Spin-3/2 Ising model on the triangular lattice, with J₁, J₂, J₃, h and D

The infinite triangular lattice consists of the integer points (x, y), with metric R² = x² + xy + y². Each site has a doubled spin S = ±1 or ±3, and H = Σ J SᵢSⱼ + Σ D Sᵢ² − Σ h Sᵢ, counting each pair once, with couplings labelled by symmetry class.

class | R² | example | pairs per site
1 | 1 | (0,0) to (1,0) | 3
2 | 3 | (0,0) to (1,1) | 3
3 | 4 | (0,0) to (2,0) | 3

Bound the ground-state energy per site, E₀, for (J₁, J₂, J₃, h, D) = (20, 10, −2, 522, 15), (10, 3, 9, 267, 28), (4, 1, 1, 25, 6) and (8, 3, 3, 40, −4).

With spatial averages M = ⟨S⟩, Q = ⟨S²⟩ and C = ⟨SᵢSⱼ⟩, the energy per site is E = 3J₁C₁ + 3J₂C₂ + 3J₃C₃ − hM + DQ. An inequality that holds in every state of a small cluster can be averaged over all the cluster's symmetry images. That makes it a linear constraint on these moments in any configuration, periodic or not. Below, a, b, c, … are the values on a cluster's sites, in order, and brackets give the classes of their pairs. Each step adds a constraint that the last optimum violates, and minimizes E again. The steps were picked from a wider search, with the final certificate known.

For (20, 10, −2, 522, 15), E = −522M + 15Q + 60C₁ + 30C₂ − 6C₃. Term by term, E ≥ −2415 at the moments (M, Q, C₁, C₂, C₃) = (3, 1, −9, −9, 9).
On the site a (0,0), ⟨(a−2)²⟩ = 4 − 4M + Q ≥ 1, as the sum is odd, so L₁ = 3 − 4M + Q ≥ 0. It was −8 at the last optimum; now linear programming gives E ≥ −2295 at (3, 9, −9, −9, 9).
On (0,0), (1,0) [in class 1], −3a − 3b + ab ≥ −9 in all 4² states, so L₂ = 9 − 6M + C₁ ≥ 0. It was −18; now E ≥ −1215 at (3, 9, 9, −9, 9).
On (0,0), (1,1) [in class 2], −3a − 3b + ab ≥ −9 in all 4² states, so L₃ = 9 − 6M + C₂ ≥ 0. It was −18; now E ≥ −849 at (0, 1, −9, −9, 9).
On (0,0), (2,0) [in class 3], (a−b+1)² ≥ 1 gives L₄ = Q − C₃ ≥ 0. It was −8; now E ≥ −801 at (0, 1, −9, −9, 1).
On the centred triangle a (1,−1), b (−1,0), c (0,0), d (0,1) [ac, bc, cd in class 1; ab, ad, bd in 2], ⟨(a+b+c+d−7)²⟩ = 49 − 56M + 4Q + 6C₁ + 6C₂ ≥ 1, so L₅ = 24 − 28M + 2Q + 3C₁ + 3C₂ ≥ 0. It was −28; now E ≥ −1431/2 at (9/4, 6, 9/2, 9/2, 6).
On the sites of L₅, ⟨(a+b+c+d−9)²⟩ = 81 − 72M + 4Q + 6C₁ + 6C₂ ≥ 1, so L₆ = 40 − 36M + 2Q + 3C₁ + 3C₂ ≥ 0. It was −2; now E ≥ −711 at (2, 7, 3, 3, 7).
The certificate is E + 711 = (93/2)L₂ + (33/2)L₃ + 6L₄ + (9/4)L₅ + (9/4)L₆, in which no term is negative. From above, a search of periodic cells suggests S = −1 at (0,0); otherwise S = +3, with periods (2,0), (0,2) (4-site 2×2 cell). Per cell SᵢSⱼ sums to 36 over 12, 36 over 12 and 84 over 12 pairs, which matches the optimum, so E₀ = −711.
Relative to the ordering energy (a uniformly random configuration’s energy minus this one’s), 75 + 711 = 786, the gap went 217%, 202%, 64%, 18%, 11%, 0.57%, 0, and dropping one constraint reopens it to 33% (L₂), 2.8% (L₃), 1.5% (L₄), 4.6% (L₅) or 0.57% (L₆). For general couplings the multipliers are (6J₁ − 9J₃ − 3D)/2 on L₂, (6J₂ − 9J₃ − 3D)/2 on L₃, −3J₃ on L₄, (18J₁ + 18J₂ − h)/8 on L₅ and (12J₃ + h + 4D − 18J₁ − 18J₂)/8 on L₆. Varying h alone, the proof holds for 504 ≤ h ≤ 540. Below 504 the structure is beaten by S = −3 at (0,0); otherwise S = +3, with periods (2,0), (0,2) (4-site 2×2 cell), with moments (3/2, 9, 0, 0, 9).

For (10, 3, 9, 267, 28), E = −267M + 28Q + 30C₁ + 9C₂ + 27C₃. With L₁ to L₆, E ≥ −539 at (1, 1, −3, 11/3, −9).
On the sites of L₂, (a+b−3)² ≥ 1 gives L₇ = 4 − 6M + Q + C₁ ≥ 0. It was −4; now E ≥ −508 at (2, 5, 3, 13/3, −9).
On the sites of L₄, (a+b−1)² ≥ 1 gives L₈ = −2M + Q + C₃ ≥ 0. It was −8; now E ≥ −621/2 at (3/2, 9, 0, 0, −6).
On (0,0), (2,0), (0,2) [all pairs in class 3], (a+b+c−4)² ≥ 1 gives L₉ = 5 − 8M + Q + 2C₃ ≥ 0. It was −10; now E ≥ −286 at (0, 5, −9, −7/3, −5).
On a (0,0), b (1,0), c (2,0), d (0,1), e (1,1), f (0,2) [ab, ad, bc, bd, be, ce, de, df, ef in 1; ae, bf, cd in 2; ac, af, cf in 3], ⟨(a+b+c+d+e+f−9)²⟩ = 81 − 108M + 6Q + 18C₁ + 6C₂ + 6C₃ ≥ 1, so L₁₀ = 40 − 54M + 3Q + 9C₁ + 3C₂ + 3C₃ ≥ 0. It was −48; now E ≥ −185 at (1, 1, 1, −1/3, 1).
On the sites of L₃, (a+b−3)² ≥ 1 gives L₁₁ = 4 − 6M + Q + C₂ ≥ 0. It was −4/3; now E ≥ −3287/18 at (17/18, 11/9, 4/9, 4/9, 2/3).
On the sites of L₃, (a+b−1)² ≥ 1 gives L₁₂ = −2M + Q + C₂ ≥ 0. It was −2/9; now E ≥ −547/3 at (1, 29/21, 13/21, 13/21, 17/21).
On the centred hexagon a (1,0), b (2,0), c (0,1), d (1,1), e (2,1), f (0,2), g (1,2) [ab, ac, ad, bd, be, cd, cf, de, df, dg, eg, fg in 1; ae, af, bc, bg, cg, ef in 2; ag, bf, ce in 3], ⟨(a+b+c+2d+e+f+g−11)²⟩ = 121 − 176M + 10Q + 36C₁ + 12C₂ + 6C₃ ≥ 1, so L₁₃ = 60 − 88M + 5Q + 18C₁ + 6C₂ + 3C₃ ≥ 0. It was −80/21; now E ≥ −899/5 at (7/5, 13/5, 9/5, 31/15, 9/5).
The certificate is E + 899/5 = (127/20)L₁ + 3L₇ + (219/20)L₉ + (2/5)L₁₀ + (13/10)L₁₃. Take S = +3 where x − y ≡ 0 mod 5; otherwise S = +1 (5-site cell). Per cell SᵢSⱼ sums to 27 over 15, 31 over 15 and 27 over 15 pairs, which matches the optimum, so E₀ = −899/5.
Relative to the ordering energy, 140 + 899/5 = 1599/5, the gap went 112%, 103%, 41%, 33%, 1.6%, 0.88%, 0.79%, 0, and dropping one constraint reopens it to 0.16% (L₁), 2.5% (L₇), 32% (L₉), 0.38% (L₁₀) or 0.79% (L₁₃). The simpler choice of S = +3 where x − y ≡ 0 mod 3; otherwise S = +1 (3-site √3×√3 cell) has moments (5/3, 11/3, 7/3, 11/3, 7/3), so the certificate's nonzero term is L₁₃ = 8/3, and it lies (13/10)·(8/3) = 52/15 above the lower bound.

For (4, 1, 1, 25, 6), E = −25M + 6Q + 12C₁ + 3C₂ + 3C₃. With L₁ to L₁₃, E ≥ −3091/35 at (−53/35, 1, −9, −141/35, −141/35).
On the sites of L₂, (a+b−1)² ≥ 1 gives L₁₄ = −2M + Q + C₁ ≥ 0. It was −174/35; now E ≥ −85 at (−23/13, 71/13, −9, −9, −9).
On (0,0), (1,0), (0,1) [all pairs in class 1], (a+b+c−2)² ≥ 1 gives L₁₅ = 1 − 4M + Q + 2C₁ ≥ 0. It was −58/13; now E ≥ −589/10 at (−11/10, 34/5, −61/10, −9, −9).
On the sites of L₁₀, ⟨(a+b+c+d+e+f−3)²⟩ = 9 − 36M + 6Q + 18C₁ + 6C₂ + 6C₃ ≥ 1, so L₁₆ = 4 − 18M + 3Q + 9C₁ + 3C₂ + 3C₃ ≥ 0. It was −647/10; now E ≥ −14/3 at (2/3, 1, 1/3, 1/3, 1/3).
On the sites of L₁₃, ⟨(a+b+c+2d+e+f+g−5)²⟩ = 25 − 80M + 10Q + 36C₁ + 12C₂ + 6C₃ ≥ 1, so L₁₇ = 12 − 40M + 5Q + 18C₁ + 6C₂ + 3C₃ ≥ 0. It was −2/3; now E ≥ −23/5 at (3/5, 1, 1/5, 7/15, 1/5).
The certificate is E + 23/5 = (3/10)L₈ + (3/2)L₁₅ + (4/5)L₁₆ + (1/10)L₁₇ + (13/10)(−1 + Q). Take S = −1 where x − y ≡ 0 mod 5; otherwise S = +1 (5-site cell). Per cell SᵢSⱼ sums to 3 over 15, 7 over 15 and 3 over 15 pairs, which matches the optimum, so E₀ = −23/5.
Relative to the ordering energy, 30 + 23/5 = 173/5, the gap went 242%, 232%, 157%, 0.19%, 0, and dropping one constraint reopens it to 0.43% (L₈), 0.75% (L₁₅), 42% (L₁₆) or 0.19% (L₁₇). As M = 3/5 − (3/10)L₈ + (1/5)L₁₆ − (1/10)L₁₇ + (1/5)(−1 + Q), any configuration within ε of E₀ has 3/5 − ε ≤ M ≤ 3/5 + (1/4)ε.

For (8, 3, 3, 40, −4), E = −40M − 4Q + 24C₁ + 9C₂ + 9C₃. With L₁ to L₁₇, E ≥ −482/3 at (−3, 9, −31/9, −9, −9).
On the sites of L₉, ab + ac + bc ≥ −9 in all 4³ states, so L₁₈ = 3 + C₃ ≥ 0. It was −6; now E ≥ −464/3 at (−3, 9, −49/9, −9, −3).
On a (0,0), b (1,0), c (2,0), d (0,1), e (1,1), f (0,2), add these lines, whose means follow the arrows:
  −3(a + b + c + d + e + f) → −18M
  ab + ad + bc + bd + be + ce + de + df + ef → 9C₁
  ae + bf + cd → 3C₂
  ac + af + cf → 3C₃
Over 4⁶ states the least sum is −27, so L₁₉ = 9 − 6M + 3C₁ + C₂ + C₃ ≥ 0. It was −4/3; now E ≥ −144 at (−3, 9, −5, −9, −3).
On the regular hexagon a (1,0), b (2,0), c (0,1), d (2,1), e (0,2), f (1,2), add:
  −3(a + b + c + d + e + f) → −18M
  ab + ac + bd + ce + df + ef → 6C₁
  ad + ae + bc + bf + cf + de → 6C₂
  af + be + cd → 3C₃
Over 4⁶ states the least sum is −27, so L₂₀ = 9 − 6M + 2C₁ + 2C₂ + C₃ ≥ 0. It was −4; now E ≥ −141 at (−3, 9, −6, −6, −3).
On the centred hexagon a (1,0), b (2,0), c (0,1), d (1,1), e (2,1), f (0,2), g (1,2), add:
  ab + ac + ad + bd + be + cd + cf + de + df + dg + eg + fg → 12C₁
  ae + af + bc + bg + cg + ef → 6C₂
  ag + bf + ce → 3C₃
Over 4⁷ states the least sum is −27, so L₂₁ = 9 + 4C₁ + 2C₂ + C₃ ≥ 0. It was −30; now E ≥ −328/3 at (1/3, 9, −1, −1, −3).
The certificate is E + 328/3 = (23/18)L₁₈ + (58/9)L₁₉ + (2/9)L₂₀ + (19/18)L₂₁ + 4(9 − Q). Take S = −3 where x − y ≡ 0, 1 mod 4; otherwise S = +3 (4-site cell). Per cell SᵢSⱼ sums to −36 over 12, 36 over 12 and −36 over 12 pairs, and the moments are (0, 9, −3, 3, −3), so −328/3 ≤ E₀ ≤ −108. The gap, (2/9)·6 = 4/3, comes from L₂₀ = 6. The search did not close it.
Relative to the ordering energy, −20 + 108 = 88, the gap went 60%, 53%, 41%, 38%, 1.5%, and dropping one constraint widens it to 8.0% (L₁₈), 11% (L₁₉), 3.0% (L₂₀) or 38% (L₂₁). The simpler choice of S = −3 where x − y ≡ 0 mod 3; otherwise S = +3 (3-site √3×√3 cell) has moments (1, 9, −3, 9, −3), so the certificate's nonzero terms are L₂₀ = 12 and L₂₁ = 12, and it lies (2/9)·12 + (19/18)·12 = 46/3 above the lower bound.

The searches whose results were kept took 0.5 s.